Testing a trial state with one node for a sextic single well

(a) A particle on the line has H = −d²/dx² + V with V = 2x⁶ + x/2 (ħ²/2m = 1). E₀ < E₁ < … are its levels. The state ψ = xφ with φ = e^(−x²) has as many nodes as the eigenfunction of E₁, and mean energy C. Prove or refute the claim E₁ ≤ C.
(b) As in (a), with V = 2x⁶ + x and ψ = (1/6 + x)φ.
(c) As in (a), with V = 2x⁶ + 4x, ψ = (1/2 + x)φ and φ = e^(−7(x + 1/2)²/4).

Bounds are rounded outwards (lower ones down, upper ones up), and C is rounded towards E₁. Gaps and percentages come from the rounded numbers as printed.

(a) The variational principle covers the trial state only if it is orthogonal to the exact lowest state. Here ψ′/φ = 1 − 2x². Averaging over the normalized φ², x is Gaussian with mean 0 and variance 1/4, so ⟨x²⟩ = 1/4, ⟨x³⟩ = 0, ⟨x⁴⟩ = 3/16 and ⟨x⁸⟩ = 105/256. Then
  norm = ⟨x²⟩ = 1/4
  kinetic = ⟨4x⁴ − 4x² + 1⟩ = 3/4 − 1 + 1 = 3/4
  potential = ⟨2x⁸ + x³/2⟩ = 105/128
so C = (3/4 + 105/128)/(1/4) = 201/32 > 6.28.

Let ξ = P exp(−∫W dx) have one node. States that vanish at ξ's node form a subspace of codimension one, on which Barta's argument works on each side, so E₁ ≥ inf U with U = Hξ/ξ = V + W′ − W² + (2WP′ − P″)/P. W is chosen to cancel the pole, and primes mean d/dx. Take P = x + 1/10 and W = 5x/3 + 1/6. Then
  2WP′ − P″ = 10x/3 + 1/3 = (10/3)(x + 1/10)
  V + W′ − W² = 2x⁶ − 25x²/9 − x/18 + 59/36
  U = 2x⁶ − 25x²/9 − x/18 + 179/36
  U − 29/8 = 2x⁶ − 25x²/9 − x/18 + 97/72 = (x − 5/6)²[(x + 5/6)²(2x² + 25/9) + 281/105084] + (7921/70056)(x − 181/801)² ≥ 0
so E₁ ≥ 29/8 > 3.62.

A second Ritz value is always an upper bound. Take φ = e^(−5x²/4) and the orthogonal χ = xφ. Matrix elements are taken as (g, Hh) = ∫(g′h′ + Vgh). Averaging over the normalized φ², x is Gaussian with mean 0 and variance 1/5, so ⟨x⟩ = 0, ⟨x²⟩ = 1/5, ⟨x³⟩ = 0, ⟨x⁴⟩ = 3/25, ⟨x⁶⟩ = 3/25, ⟨x⁷⟩ = 0 and ⟨x⁸⟩ = 21/125. Then
  (φ, Hφ) = ⟨2x⁶ + 25x²/4 + x/2⟩ = 6/25 + 5/4 = 149/100
  (φ, Hχ) = ⟨2x⁷ + 25x³/4 + x²/2 − 5x/2⟩ = 1/10
  (χ, Hχ) = ⟨2x⁸ + 25x⁴/4 + x³/2 − 5x² + 1⟩ = 42/125 + 3/4 − 1 + 1 = 543/500
  ‖χ‖² = ⟨x²⟩ = 1/5
The Ritz values solve (E − 149/100)(E − 543/100) = 1/20, so E₀ ≤ 173/50 − √((197/100)² + 1/20) < 1.48 and E₁ ≤ 173/50 + √((197/100)² + 1/20) < 5.45. That is less than C, so the claim is true here.

So 3.62 ≤ E₁ ≤ 5.45, a gap of 48% of the spacing E₁ − E₀ (3.82). Numerically (uncertified) E₁ ≈ 5.161. On the same scale the lower bound misses it by 40%, and the upper by 7.6%.

(b) Here ψ′/φ = −2x² − x/3 + 1. Averaging over the normalized φ², x is Gaussian with mean 0 and variance 1/4, so ⟨x⟩ = 0, ⟨x²⟩ = 1/4, ⟨x³⟩ = 0, ⟨x⁴⟩ = 3/16, ⟨x⁶⟩ = 15/64, ⟨x⁷⟩ = 0 and ⟨x⁸⟩ = 105/256. Then
  norm = ⟨x² + x/3 + 1/36⟩ = 1/4 + 1/36 = 5/18
  kinetic = ⟨4x⁴ + 4x³/3 − 35x²/9 − 2x/3 + 1⟩ = 3/4 − 35/36 + 1 = 7/9
  potential = ⟨2x⁸ + 2x⁷/3 + x⁶/18 + x³ + x²/3 + x/36⟩ = 105/128 + 5/384 + 1/12 = 11/12
so C = (7/9 + 11/12)/(5/18) = 61/10 = 6.1.

The harmonic potential V₀ = 4x² + x has levels eₙ = 2(2n + 1) − 1/16. Since
  V − V₀ + 9/4 = 2x⁶ − 4x² + 9/4 = 2x²(x² − 1)² + 4(x² − 3/4)² ≥ 0
min–max gives E₁ ≥ 95/16 − 9/4 = 59/16.

Take φ = e^(−4x²/3) and the orthogonal χ = xφ. Averaging over the normalized φ², x is Gaussian with mean 0 and variance 3/16, so ⟨x⟩ = 0, ⟨x²⟩ = 3/16, ⟨x³⟩ = 0, ⟨x⁴⟩ = 27/256, ⟨x⁶⟩ = 405/4096, ⟨x⁷⟩ = 0 and ⟨x⁸⟩ = 8505/65536. Then
  (φ, Hφ) = ⟨2x⁶ + 64x²/9 + x⟩ = 405/2048 + 4/3 = 9407/6144
  (φ, Hχ) = ⟨2x⁷ + 64x³/9 + x² − 8x/3⟩ = 3/16
  (χ, Hχ) = ⟨2x⁸ + 64x⁴/9 + x³ − 16x²/3 + 1⟩ = 8505/32768 + 3/4 − 1 + 1 = 33081/32768
  ‖χ‖² = ⟨x²⟩ = 3/16
The Ritz values solve (E − 9407/6144)(E − 11027/2048) = 3/16, so E₀ ≤ 5311/1536 − √((11837/6144)² + 3/16) < 1.49 and E₁ ≤ 5311/1536 + √((11837/6144)² + 3/16) < 5.44. That is less than C, so the claim is true here.

So 3.68 ≤ E₁ ≤ 5.44, a gap of 45% of the spacing E₁ − E₀ (3.87). Numerically (uncertified) E₁ ≈ 5.166. On the same scale the lower bound misses it by 38%, and the upper by 7.1%.

(c) Here ψ′/φ = −7x²/2 − 7x/2 + 1/8. Averaging over the normalized φ², x is Gaussian with mean −1/2 and variance 1/7, so ⟨x⟩ = −1/2, ⟨x²⟩ = 11/28, ⟨x³⟩ = −19/56, ⟨x⁴⟩ = 265/784, ⟨x⁶⟩ = 9283/21952, ⟨x⁷⟩ = −3277/6272 and ⟨x⁸⟩ = 60071/87808. Then
  norm = ⟨x² + x + 1/4⟩ = 11/28 − 1/2 + 1/4 = 1/7
  kinetic = ⟨49x⁴/4 + 49x³/2 + 91x²/8 − 7x/8 + 1/64⟩ = 265/64 − 133/16 + 143/32 + 7/16 + 1/64 = 3/4
  potential = ⟨2x⁸ + 2x⁷ + x⁶/2 + 4x³ + 4x² + x⟩ = 60071/43904 − 3277/3136 + 9283/43904 − 19/14 + 11/7 − 1/2 = 2733/10976
so C = (3/4 + 2733/10976)/(1/7) = 10965/1568 > 6.99.

The harmonic potential V₀ = 4x² + 4x has levels eₙ = 2(2n + 1) − 1. Since
  V − V₀ + 9/4 = 2x⁶ − 4x² + 9/4 = 2x²(x² − 1)² + 4(x² − 3/4)² ≥ 0
min–max gives E₁ ≥ 5 − 9/4 = 11/4.

Take φ = e^(−3(x + 1/4)²/2) and the orthogonal χ = (x + 1/4)φ. Averaging over the normalized φ², x is Gaussian with mean −1/4 and variance 1/6, so ⟨x⟩ = −1/4, ⟨x²⟩ = 11/48, ⟨x³⟩ = −9/64, ⟨x⁴⟩ = 115/768, ⟨x⁶⟩ = 5809/36864, ⟨x⁷⟩ = −25153/147456 and ⟨x⁸⟩ = 400763/1769472. Then
  (φ, Hφ) = ⟨2x⁶ + 9x² + 17x/2 + 9/16⟩ = 5809/18432 + 33/16 − 17/8 + 9/16 = 15025/18432
  (φ, Hχ) = ⟨2x⁷ + x⁶/2 + 9x³ + 43x²/4 − 5x/16 − 39/64⟩ = −25153/73728 + 5809/73728 − 81/64 + 473/192 + 5/64 − 39/64 = 207/512
  (χ, Hχ) = ⟨2x⁸ + x⁷ + x⁶/8 + 9x⁴ + 13x³ − 5x²/8 − 35x/16 + 169/256⟩ = 400763/884736 − 25153/147456 + 5809/294912 + 345/256 − 117/64 − 55/384 + 35/64 + 169/256 = 97921/110592
  ‖χ‖² = ⟨x² + x/2 + 1/16⟩ = 11/48 − 1/8 + 1/16 = 1/6
The Ritz values solve (E − 15025/18432)(E − 97921/18432) = 128547/131072, so E₀ ≤ 56473/18432 − √((1727/768)² + 128547/131072) < 0.61 and E₁ ≤ 56473/18432 + √((1727/768)² + 128547/131072) < 5.53. That is less than C, so the claim is true here.

So 2.75 ≤ E₁ ≤ 5.53, a gap of 58% of the spacing E₁ − E₀ (4.79). Numerically (uncertified) E₁ ≈ 5.166. On the same scale the lower bound misses it by 50%, and the upper by 7.6%.